Lowest energy at 3 flux quanta per cell in a square lattice with plane group p4

A spinless charge in the infinite plane has H = (−i∇ − A)² + V, with

V = 0.05 C₁ − 0.05 C₂ − 0.05 C₃ − 0.05 C₄
C₁ = cos x + cos y
C₂ = cos x cos y
C₃ = cos 2x + cos 2y
C₄ = cos(2x − y) + cos(x + 2y)

Lengths are in units of a/2π and energies of (2πħ/a)²/2m, for a square of side a. Reciprocal vectors G = (h, j) have integer entries, and |G|² = h² + j². The field B = curl A is uniform, and B times the cell's area is 2π × 3. Bound the bottom E₀ of the spectrum.

Bounds are rounded outwards (lower ones down, upper ones up) unless marked ≈, and the factors exp(−X/2) and √(1 − exp(−X)) below are rounded up. Percentages come from the printed numbers.

The cell's area is 4π², so B ≈ 0.47746483, and without V the Landau levels are (2n + 1)B. Term by term V ≥ −(0.05×2 + 0.05×1 + 0.05×2 + 0.05×2) = −0.35, and subdividing the cell proves V ≥ v = −0.151. Hence E₀ ≥ B + v ≥ 0.3264. By the diamagnetic inequality, E₀ is also at least its value with no field, which plane waves put above −0.0041. To mix the two, let K = (−i∇ − A)² ≥ B and write H = 0.9K + (0.1K + V). The bracket is at least the bottom of −0.1∇² + V, which plane waves put above −0.0435. So E₀ ≥ 0.9B − 0.0435 ≥ 0.3862, better than either.

Let P project on the lowest Landau level. It turns a wave exp(iG·r) into exp(−X/2) times a unitary, with X = |G|²/2B. These are the waves of V and V²:

wave | G² | sum of coefficients' sizes ≤ | X | exp(−X/2) ≤
C₁ | 1 | 2 | 1.047 | 0.593
C₂ | 2 | 1 | 2.094 | 0.351
C₃ | 4 | 2 | 4.19 | 0.124
C₄ | 5 | 2 | 5.24 | 0.073
C₆ = cos 2x cos 2y | 8 | 1 | 8.38 | 0.016
C₇ = cos 3x + cos 3y | 9 | 2 | 9.425 | 0.009
C₈ = cos(3x + y) + cos(x − 3y) | 10 | 2 | 10.5 | 0.006
C₉ = cos(3x − y) + cos(x + 3y) | 10 | 2 | 10.5 | 0.006
C₁₀ = cos(3x + 2y) + cos(2x − 3y) | 13 | 2 | 13.6 | 0.002
C₁₁ = cos(3x − 2y) + cos(2x + 3y) | 13 | 2 | 13.6 | 0.002
C₁₂ = cos 4x + cos 4y | 16 | 2 | 16.8 | 0.001
C₁₃ = cos(4x − y) + cos(x + 4y) | 17 | 2 | 17.8 | 0.001
C₁₄ = cos(4x − 2y) + cos(2x + 4y) | 20 | 2 | 20.9 | 0.001

So ‖PVP‖ ≤ 0.1×0.593 + 0.05×0.351 + 0.1×0.124 + 0.1×0.073 = 0.09655. Each wave leaks out of the level with amplitude √(1 − exp(−X)), so the squared coupling to higher levels is at most (0.1×0.806 + 0.05×0.937 + 0.1×0.993 + 0.1×0.998)² ≤ 0.1067. It's also at most ‖PV²P‖, and
V² = 0.008125 − 0.00125 C₁ + 0.005 C₂ − 0.000625 C₃ − 0.00375 C₄ + 0.000625 C₆ − 0.00125 C₇ + 0.00375 C₈ − 0.00125 C₉ + 0.0025 C₁₀ + 0.00125 C₁₁ + 0.00125 C₁₂ + 0.0025 C₁₃ + 0.00125 C₁₄
makes that at most 0.008125 + 0.0025×0.593 + 0.005×0.351 + 0.00125×0.124 + 0.0075×0.073 + 0.000625×0.016 + 0.0025×0.009 + 0.0075×0.006 + 0.0025×0.006 + 0.005×0.002 + 0.0025×0.002 + 0.0025×0.001 + 0.005×0.001 + 0.0025×0.001 ≤ 0.0122. The two blocks of H are at least B − 0.09655 ≥ 0.38091 and 3B + v ≥ 1.28139. The 2×2 matrix with that diagonal and squared coupling 0.0122 gives E₀ ≥ 0.3675, which is no improvement. From above, the level's Gaussian state damps each wave by exp(−X). Centred at (1, 1)π, where C₁ ≈ −2.00, C₂ ≈ 1.00, C₃ ≈ 2.00 and C₄ ≈ −2.00, it gives E₀ ≤ 0.4353.

The unitaries for (1, 0) and (0, 1) commute up to exp(±2πi × 1/3), so they reduce to 3×3 clock and shift matrices, times phases exp(iθ₁) and exp(iθ₂). Now let P keep N levels. At each θ, Ritz's method gives an upper bound. Any E < (2N + 1)B + v is a lower one if no eigenvalue falls below it on subtracting [PV²P − (PVP)²]/[(2N + 1)B + v − E] (Schur). The best state's energy is stationary in θ, so a grid of half-spacing δ misses it by at most ½Σ|V(G)|(|h| + |j|)²δ² ≈ 0.800δ², an allowance that the lower bounds include.

N | (2N + 1)B + v | E₀ ≥ | E₀ ≤ | width/(B − E₀) | allowance for θ | time
1 | 1.28 | 0.4166 | 0.4241 | 13% | 3.3×10⁻⁵ | 0.5 s
2 | 2.24 | 0.4200 | 0.4231 | 5.5% | 3.3×10⁻⁵ | 0.4 s
4 | 4.15 | 0.42088 | 0.42156 | 1.2% | 3.7×10⁻⁶ | 0.7 s
8 | 7.97 | 0.421049 | 0.421139 | 0.16% | 3.7×10⁻⁶ | 0.96 s
20 | 19.43 | 0.4210624 | 0.4210663 | 0.0069% | 3.7×10⁻⁶ | 3.7 s

So 0.4210624 ≤ E₀ ≤ 0.4210663, and the lattice lowers the energy by between 0.0563985 and 0.0564025. The lowest level's upper bound alone finds 95% of the proved 0.0563985. At other fields:

flux quanta | B | E₀ | B − E₀
0 | 0 | [−0.0041, −0.0040] | [0.0040, 0.0041]
2 | 0.31831 | [0.2767, 0.2768] | [0.0415, 0.0417]
3 | 0.47746483 | [0.4210624, 0.4210663] | [0.0563985, 0.0564025]
6 | 0.95493 | [0.8668, 0.8670] | [0.0879, 0.0882]